An off-centre donor in a parabolic wire

The confinement has ω_x = 0.25 and ω_y = 0.25. In effective atomic units and without spin, H = ½p² + 0.03125(x − 0.5)² + 0.03125y² − 1/r. Enclose E, the second level with even parity under y → −y and even parity under z → −z, in the 3D continuum.

Bounds, including intermediate ones, are rounded outwards (lower ones down, upper ones up). Gaps and percentages come from the printed numbers.

Expanded, H = H₀ − 1/r with H₀ = ½p² + 0.03125ρ² − 0.03125x + 0.0078125, where ρ² = x² + y². Its normal modes have Ω = 0.25 along x; Ω = 0.25 along y, and motion along z is free. So its spectrum in the sector starts at E₀ = 0.25.

Dropping the harmonic terms leaves the Coulomb level n = 2, so E ≥ −1/8. Giving 0.36p² to the attraction puts its level n = 2 at −0.125/0.72. Then H₀ − 0.36p² starts at 0.25·√0.28 ≥ 0.1322. Together, E ≥ −0.0415.

To prove E ≥ ε, show that H − ε has at most one negative eigenvalue. For a share t of the kinetic energy, write H − ε = [t(p² + λ²)/2 − 1/r] + W. The bracket is diagonal in the Sturmians, which are Coulomb functions with the common exponent λ and ⟨1/r⟩ = 1. Its entries are tλn − 1, with n = radial nodes + ℓ + 1, so only the first few are negative. If W ≥ 0, then W ≥ WP(PWP)⁻¹PW for any projector P (Aronszajn), and with P on a few Sturmians that leaves a finite matrix.

Now P takes all Sturmians with n ≤ N. The upper bound is Rayleigh–Ritz's in the same shells, with its own λ, and both are checked in interval arithmetic.
N | functions | λ | t | lower | upper | gap/binding | seconds, given λ
2 | 3 | 1 | 0.36 | 0.019 | 0.180 | 1.0 | 0.02
3 | 7 | 0.8 | 0.42 | 0.051 | 0.153 | 0.66 | 0.01
5 | 22 | 0.8 | 0.356 | 0.0858 | 0.108 | 0.14 | 0.03
7 | 50 | 1 | 0.248 | 0.0919 | 0.0979 | 0.039 | 0.04
10 | 125 | 1 | 0.245 | 0.09434 | 0.09553 | 0.0077 | 0.1
14 | 308 | 1.2 | 0.182 | 0.094897 | 0.095014 | 7.5e-4 | 1
17 | 525 | 1.5 | 0.123 | 0.094956 | 0.094977 | 1.4e-4 | 4
The binding energy obeys 0.155023 ≤ E₀ − E ≤ 0.155044, and relative gaps use its lower end. The earlier lower bounds fall short of the best upper one by 142% (free atom) and 88% (shared kinetic energy).

Keeping only the lowest angular momenta, at N = 14 and the same λ, with t searched afresh:
max ℓ | its weight in ψ at N = 17 (uncertified) | lower | upper
0 | 0.4234 | −0.11 | 0.25
1 | 0.1078 | 0.001 | 0.150
2 | 0.3602 | 0.062 | 0.128
3 | 0.0176 | 0.083 | 0.119
4 | 0.0703 | 0.0890 | 0.1038

The best Ritz function's moments (uncertified) are ⟨1/r⟩ ≈ 0.312, ⟨x²⟩ ≈ 2.57, ⟨y²⟩ ≈ 1.89, ⟨z²⟩ ≈ 21.6 and ⟨x⟩ ≈ 0.746.

Other levels, bounded the same way:
sector | level | lower | upper | level − E ≥ | ≤
even in y, odd in z | 1 | 0.02788 | 0.02790 | −0.06710 | −0.06705
odd in y, even in z | 1 | 0.15406 | 0.15407 | 0.05908 | 0.05912
odd in y, odd in z | 1 | 0.32998 | 0.33008 | 0.23500 | 0.23513
even in y, even in z | 1 | −0.44056 | −0.44055 | −0.53554 | −0.53550

Varying a factor on the confining frequencies:
factor | E₀ | binding at least | at most
0.3 | 0.075 | 0.15621 | 0.15622
0.7 | 0.175 | 0.15531 | 0.15533
1 | 0.25 | 0.15502 | 0.15505
1.4 | 0.35 | 0.15680 | 0.15757
So the binding energy isn't monotonic in it.